A Delsarte–Yudin test of an eigenspace embedding of the block graph of a Steiner system S(2, 3, 21) as a ground state of −r on S¹⁹

N = 70 classical particles lie on the unit sphere in ℝ²⁰, and r is the chord between two. The energy E sums −r over all 2415 pairs, and E₀ is its minimum. The candidate is the vertices of the block graph of a Steiner system S(2, 3, 21), which is distance-regular with intersection array {27, 14; 1, 9}, projected on the eigenspace 6 of its adjacency matrix and normalized.

Bounds are rounded outwards (lower ones down, upper ones up). Unlike other decimals, differences from a bound (also as percentages) use its printed value, and shares of the slack are rounded so that they add up.

A vertex has 27, 42 others at graph distances 1, 2. The eigenvalue equation for the inner products t_i at distance i reads 27t₁ = 6, 1 + 12t₁ + 14t₂ = 6t₁, so they are 2/9, −1/6. Their squares sum to 7/2 over all vertices, which confirms the dimension 70/(7/2) = 20.

With t = x·y = 1 − r²/2, a pair has f(t) = −(2 − 2t)^(1/2). The zonal polynomials of S¹⁹ are P₁ = t, P₂ = (20t² − 1)/19, P₃ = (22t³ − 3t)/19, P₄ = (176t⁴ − 44t² + 1)/133, … Decimals are calculated from unrounded values, and then rounded.
t | partners n | f | P₂ | P₃ | P₄
−1/6 | 42 | −1.5275252 | −4/171 | 43/2052 | −1/1539
2/9 | 27 | −1.2472191 | −1/1539 | −310/13851 | −697/124659
So E/N = ½ Σ n f = −48.91549. The candidate's structure factors S_k = 1 + Σ n P_k are S₁ = 0, S₂ = 0, S₃ = 1309/1026, S₄ = 3794/4617, so it's a 2-design. Any configuration's S_k are sums of squares, and for h = Σ c_k P_k,
2E/N = 70c₀ − h(1) + Σ n (f − h) + Σ_(k≥1) c_k S_k.
A bound needs h ≤ f and c₁, c₂, … ≥ 0.

Interpolating f at its own −1/6, −1/6, 2/9, 2/9 gives Newton coefficients −1.5275252, 0.65465367, 0.17005744, 0.098278813, and h = −1.4052503 + 0.7201912 P₁ + 0.17192845 P₂ + 0.084877157 P₃. It proves E₀/N ≥ −48.9697, and misses the candidate by (c₃S₃)/2 ≈ 0.054.

In an ideal 3-design, the 69 partners would have Σt = −1, Σt² = 5/2, Σt³ = −1. Gauss quadrature puts them at the roots of 98t² + 38t − 3, that is at −0.455, 0.0673, with weights 10.8, 58.2. Let h touch f nearby. The divided differences of f at −1/2, −1/2, 0, 0 are
order 0: −1.7320508, −1.7320508, −1.4142136, −1.4142136
order 1: 0.57735027, 0.63567449, 0.70710678
order 2: 0.11664844, 0.14286458
order 3: 0.052432278
Newton's products expand as
t + 1/2 = 1/2 + P₁
(t + 1/2)² = 3/10 + P₁ + (19/20) P₂
(t + 1/2)²t = 1/20 + (17/44) P₁ + (19/20) P₂ + (19/22) P₃
So h = −1.4057595 + 0.71425664 P₁ + 0.16062668 P₂ + 0.045282422 P₃. The slack f − h = (t + 1/2)²t² f⁽⁴⁾(ξ)/24 is nonnegative, like every derivative of f. Hence E₀/N ≥ (70c₀ − h(1))/2 ≈ (70 × (−1.4057595) − (−0.4855938))/2, and
−48.9588 ≤ E₀/N ≤ −48.9154.

These bounds differ by 0.0434, which is 9.8% of the 0.445 saved over random positions. Of the slack, 4.2% comes from t = −1/6, 29.1% from t = 2/9 and 66.7% from S₃. The candidate is not a ground state: numerical descent reaches a verified E/N ≤ −48.9537, which is below the candidate's E/N by 0.0382, or 88% of the gap. So −48.9588 ≤ E₀/N ≤ −48.9537.

Lower degrees give −49.15 (degree 1, contacts at −0.014) and −48.992 (degree 2, contacts at −1, 0.022).